When does a Dirac level dive? Critical couplings of a hollow shell of charge

In the continuum in three dimensions (ħ = c = 1, unit mass), the radial Dirac equations are G′ + κG/r = (1 + E − V)F and F′ − κF/r = (1 − E + V)G. Here V = −ζf, with f = 1/0.016 for r < 0.016 and 1/r beyond. For κ = −1, 1 and −2, bound the ζ at which the lowest level reaches the lower continuum, E = −1. Errors are relative to that ζ.

Bounds are rounded outwards (lower ones down, upper ones up). Errors come from the printed numbers.

At E = −1, eliminating F leaves the form ∫[(G′ + κG/r)²/(ζf) + (2 − ζf)G²] dr, which is positive until the level dives. Completing the square with any y(r) gives ζ ≥ inf L, where L = (2 + y′ − 2κy/r)/((1 + y²)f). Setting the form to zero for a trial G, with averages in G², gives ζ ≤ (1 + √(1 + PK))/P, with P = ⟨f⟩ and K = ⟨(G′/G + κ/r)²/f⟩. From a simple start, and with coefficients from convex optimization, each step adds the term that does best and can be rounded and proved in interval arithmetic, with near ties going to the shorter formula. A few of the others, picked by rank, are compared with it, using unrounded and uncertified optima. The tables give L at a few radii, the lower bound's error, and the time to round and prove it. Errors are measured from the middle of a validated node count's interval.

Take κ = −1.
1. With y = 1, L = (2 + 2/r)/(2f) ≥ 1.01, tightest at r ≈ 0.016.
2. Adding 1/(0.02 + r) removes 67% of the error. That gain would be 87% as large with r/(0.0001 + r²) and 38% with r/(0.01 + r²). With y = 1.37 − 0.027/(0.02 + r), y′ + 2y/r = 2.74/r − 2.7(1 + 25r)/(r(1 + 50r)²) and L ≥ 1.156, tightest at r ≈ 0.016 and 0.12.
A node count gives 1.22873 < ζ < 1.22874.
step | L(0.008) | L(0.023) | L(0.064) | L(0.19) | L(0.7) | error | time
1 | 2.02 | 1.02 | 1.06 | 1.19 | 1.70 | 18% | 10 ms
2 | 1.894 | 1.203 | 1.176 | 1.172 | 1.478 | 5.9% | 40 ms
G = r e^(−19r) has P ≈ 18.1282 and K = ⟨19²/f⟩ ≈ 28.5378, so ζ ≤ 1.312 (6.8%). G = r^(3/2) e^(−12r^(1/3)) has P ≈ 13.0855 and K = ⟨(0.5/r − 4/r^(2/3))²/f⟩ ≈ 17.5920, so ζ ≤ 1.2385 (0.79%).

Take κ = 1.
1. With y = −1, L = (2 + 2/r)/(2f) ≥ 1.01, tightest at r ≈ 0.016.
2. Adding 1/√r removes 59% of the error. That gain would be 99% as large with 1/r. The constant drops out. With y = −0.177/√r, y′ − 2y/r = 0.4425/r^(3/2) and L ≥ 1.19, tightest at r ≈ 0.016 and 0.16.
3. Adding e^(−200r) removes 44% of the error. That gain would be 74% as large with r e^(−500r). With y = −0.197/√r − 11e^(−200r), y′ − 2y/r = 0.4925/r^(3/2) + (22/r + 2200)e^(−200r) and L ≥ 1.245, tightest at r ≈ 0.016 and 0.16.
A node count gives 1.3154 < ζ < 1.3155.
step | L(0.007) | L(0.02) | L(0.049) | L(0.14) | L(0.5) | error | time
1 | 2.30 | 1.02 | 1.05 | 1.14 | 1.50 | 23% | 6 ms
2 | 2.21 | 1.23 | 1.28 | 1.20 | 1.53 | 9.5% | 30 ms
3 | 1.296 | 1.336 | 1.299 | 1.250 | 1.574 | 5.4% | 60 ms
G = r² e^(−30r) has P ≈ 14.9432 and K = ⟨(3/r − 30)²/f⟩ ≈ 30.7568, so ζ ≤ 1.51 (15%). G = r^(5/2) e^(−17r^(1/3)) has P ≈ 9.55660 and K = ⟨(3.5/r − 17/(3r^(2/3)))²/f⟩ ≈ 14.5487, so ζ ≤ 1.343 (2.1%).

Take κ = −2.
1. With y = 1, L = (2 + 4/r)/(2f) ≥ 2.01, tightest at r ≈ 0.016.
2. Adding r/(0.01 + r) removes 63% of the error. That gain would be 94% as large with 1/(0.02 + r). The constant drops out. With y = 1.22r/(0.01 + r), y′ + 4y/r = 610(1 + 80r)/(1 + 100r)² and L ≥ 2.122, tightest at r ≈ 0.016 and 0.083.
A node count gives 2.1877 < ζ < 2.1878.
step | L(0.01) | L(0.026) | L(0.061) | L(0.16) | L(0.5) | error | time
1 | 3.22 | 2.03 | 2.06 | 2.16 | 2.50 | 8.1% | 7 ms
2 | 3.224 | 2.151 | 2.126 | 2.148 | 2.389 | 3.0% | 40 ms
G = r² e^(−43r) has P ≈ 21.2352 and K = ⟨43²/f⟩ ≈ 107.578, so ζ ≤ 2.30 (5.1%). G = r^(5/2) e^(−19r^(1/3)) has P ≈ 13.1997 and K = ⟨(0.5/r − 19/(3r^(2/3)))²/f⟩ ≈ 59.6877, so ζ ≤ 2.204 (0.74%).

The local and trial bounds alone prove that κ = −1 dives before κ = 1, and prove that κ = 1 dives before κ = −2. With ζ = Z/137, they put the critical charge for κ = −1 between 158.3 and 169.7.